The spin of four strongly repelling electrons on a seven-site cluster with 14 bonds

The seven sites have one orbital each, and the 14 bonds are 1–2–…–7, 1–5, 1–7, 2–7, 3–5, 3–6, 3–7, 4–6 and 5–7. The Hamiltonian is H = −t Σ hᵢⱼ + U Σ nᵢ↑nᵢ↓, where hᵢⱼ = Σσ (c†ᵢσ cⱼσ + h.c.) hops along a bond. Here t = −1, so energies are in units of |t|.

This finite Hubbard model holds four electrons, and E(S) is its lowest energy with total spin S. Which spin does the ground state have at large U, and from which U on can that be proved?

Each U that suffices for the proof is rounded up, as are bounds marked ≤, and any U up to which a trial state wins is rounded down. Ratios and percentages come from the printed numbers.

The one-electron levels are −2, −1.743375, −1.230864, −0.512206, 0, 1.305738 and 4.180707. The fully polarized state fills the lowest four, for an energy of −5.4864 at any U. Let T be the hopping, P project on states with no doubly occupied site, and Q = 1 − P. At U = ∞ only PTP is left.

S | multiplets in P | in Q | lowest of T | lowest of PTP
0 | 70 | 126 | −7.4868 | −5.3196
1 | 105 | 105 | −6.9742 | −5.2750
2 | 35 | 0 | −5.4864 | −5.4864

The quintet wins at U = ∞, and since that state feels no repulsion, its energy E* ≈ −5.4864 is an upper bound at every U. For another spin, let γ be the height of PTP above E*, and κ the depth of T below E*, so that Q(H − E*)Q ≥ U − κ. With B = QTP, the Schur complement shows that this spin lies above E* once U > κ + ‖B(PTP − E*)⁻¹B†‖, and more crudely once U > κ + ‖B‖²/γ. For S = 0 the crude value is about 2.0004 + 25.053/0.1668. Keeping all of QHQ gives the exact U at which the spin passes E*. Each value is rounded up and verified (0.06 s in all), and covers every larger U.

S | κ | γ | ‖B‖² | U that suffices: crude | with the resolvent | with all of QHQ
0 | 2.0004 | 0.1668 | 25.053 | 153 | 36.7 | 31.7
1 | 1.4878 | 0.2114 | 19.935 | 95.8 | 17.7 | 13.8

So the ground state is a quintet for every U ≥ 31.7. The crude test asks for 4.8 times that, and the resolvent for 1.16 times. Trial states show where full polarization fails. Moving the top electron to the lowest orbital with its spin reversed gains 1.4878, and costs U times the double occupancy Σ⟨nᵢ↑⟩⟨nᵢ↓⟩ = 2×0.337×0.250 + 2×0.523×0.250 ≈ 0.430. A Gutzwiller factor g on the doubly occupied amplitudes trades one for the other.

g | ⟨T⟩ − E* ≤ | double occupancy ≤ | beats E* for U <
1 | −1.4877 | 0.42974 | 3.46
0.7 | −1.3319 | 0.26968 | 4.93
0.5 | −0.9889 | 0.15853 | 6.23
0.3 | −0.3997 | 0.06352 | 6.29
0.2 | −0.0146 | 0.02927 | 0.49
0.1 | 0.4186 | 0.00748 | never

The best state with one reversed spin beats E* up to U = 13.7, and one with S = 0 up to 31.6. The threshold for full polarization therefore lies between 31.6 and 31.7. The table's best Gutzwiller state gets to 20% of the latter. Uncertified values of E(S) − E*, for the spins that depend on U, are:

U | S = 0 | S = 1
1 | −1.495 | −1.114
2 | −1.157 | −0.838
5 | −0.631 | −0.378
10 | −0.303 | −0.094
20 | −0.089 | 0.074
50 | 0.059 | 0.154
100 | 0.112 | 0.183

Other electron numbers N < 7 go the same way.

N | E* | other S | κ | γ | ‖B‖² | U with the resolvent | with all of QHQ
2 | −3.7434 (S = 1) | 0 | 0.2566 | 0.1941 | 17.30 | 5.33 | 1.33
3 | −4.9742 (S = 3/2) | 1/2 | 0.7692 | 0.2727 | 19.12 | 12.4 | 8.14
5 | −5.5033 (S = 3/2) | 1/2 | 3.2143 | 0.0908 | 25.40 | 76.8 | 71.4
5 | the same | 5/2 | −0.0169 | 0.0169 | 0.00 | 0 | 0
6 | −4.1807 (S = 3) | 0 | 5.7678 | 0.6428 | 27.51 | 27.8 | 21
6 | the same | 1 | 5.0491 | 0.3088 | 24.36 | 32.4 | 26.2
6 | the same | 2 | 3.3057 | 0.1521 | 17.62 | 31.6 | 27